Hydrogen in a hard sphere with a magnetic field

In atomic units and without spin, H = ½(p + A)² − 1/r, with A = 2(−y, x, 0), in the continuum ball r < 2, with ψ = 0 at its wall. Enclose E, the lowest level with L_z = −2 and even parity in z. Levels are counted within that sector.

Bounds are rounded outwards (lower ones and floors down, upper ones up). Gaps come from the printed numbers.

Split off U = 2(x² + y²), which is at least 0 in the ball. The rest, including 2L_z, separates, and local energies bound its first levels:
level | orbital | at least
1 | 3d | −0.673
2 | 5g | 3.646
3 | 4d | 5.314
4 | 7i | 9.139

Try f = r²(2 − r)Y(2, −2), where Y(ℓ, m) are normalized spherical harmonics with Condon–Shortley signs.
  (x² + y²)Y(2, −2) = r²[(6/7)Y(2, −2) − (2√3/21)Y(4, −2)], and ⟨r²⟩ = 112/55.
With ⟨½p²⟩ = 9/2 and ⟨1/r⟩ = 3/4, E ≤ 4.5 − 0.75 − 4 + 192/55 ≤ 3.241, and the variance is 15.74. Temple's bound E ≥ ⟨H⟩ − variance/(ρ − ⟨H⟩) needs a floor ρ under level 2 but above ⟨H⟩, and 3.646 is one.

To raise it, replace U by sU, so that every level rises with s. A floor ρ for one level then stays valid at larger s. There, each negative root of (H − ρ)v = μ(H − ρ)²v in a basis gives a floor ρ + 1/μ for one of the levels below (Lehmann). With 56 polynomials, and each s chosen beforehand from their Ritz values:
s | floor used | new floors, from level 1 | seconds, given the matrices
1 | 9.139 for level 4 | 1.946, 5.899, 7.955 | 0.005
With ρ = 5.899 as the floor for level 2, the single function f gives about 3.2409 − 15.74/2.658, so E ≥ −2.7. Four orthogonal functions, each normalized, do better:
function | row of H | row of H² | coefficient
r²(2 − r)Y(2, −2) | 3.241, 3.073, −0.715, 0 | 26.244, 68.360, −9.737, −6.482 | 15
r²(2 − r)(r − 7/5)Y(2, −2) | 3.073, 10.225, −0.444, −0.548 | 68.360, 237.874, −14.375, −23.832 | −4
r⁴(2 − r)Y(4, −2) | −0.715, −0.444, 8.104, 5.243 | −9.737, −14.375, 130.218, 286.325 | 3
r⁴(2 − r)(r − 11/7)Y(4, −2) | 0, −0.548, 5.243, 20.227 | −6.482, −23.832, 286.325, 973.263 | −1
That mixture has ⟨H⟩ ≈ 527.692/251 ≈ 2.102, ⟨H²⟩ ≈ 1407.433/251 ≈ 5.607 and variance 1.19, so 1.78 ≤ E ≤ 2.11.

Lehmann's lower bound is Temple's for the best mixture. Here it and Ritz's upper bound use polynomials in r, x, y and z that vanish at the wall, and Δ ≈ 3.95 is the distance to level 2.
degree | functions | Lehmann from 3.646 | Lehmann from 5.899 | Ritz | gap/Δ | seconds, given the matrices
3 | 1 | −36 | −2.7 | 3.3 | 1.5 | 0.006
4 | 2 | 1.15 | 1.76 | 2.09 | 0.084 | 0.006
5 | 4 | 1.78 | 1.915 | 1.982 | 0.017 | 0.007
6 | 6 | 1.888 | 1.930 | 1.951 | 0.0053 | 0.004
7 | 9 | 1.9410 | 1.94632 | 1.94722 | 2.3e-4 | 0.005
9 | 16 | 1.946553 | 1.946636 | 1.946652 | 4.1e-6 | 0.006
11 | 25 | 1.94664584 | 1.94664631 | 1.94664661 | 7.6e-8 | 0.006

The best function has ⟨x² + y²⟩ ≈ 1.17 (f has 1.75), and its largest weights are 0.9831 on Y(2, −2), 0.0167 on Y(4, −2), 1.5e-4 on Y(6, −2) and 6.8e-7 on Y(8, −2) (uncertified).

Scaling the applied field:
factor | steps in s | level 2's floor before | after | lower | upper
0.1 | 0 | 7.246 | 7.246 | 2.95673 | 2.95674
0.3 | 0 | 6.446 | 6.446 | 2.38821 | 2.38822
0.7 | 1 | 4.846 | 6.008 | 1.88500 | 1.88501
1 | 1 | 3.646 | 5.899 | 1.94664 | 1.94665
1.3 | 2 | 2.446 | 6.010 | 2.24588 | 2.24589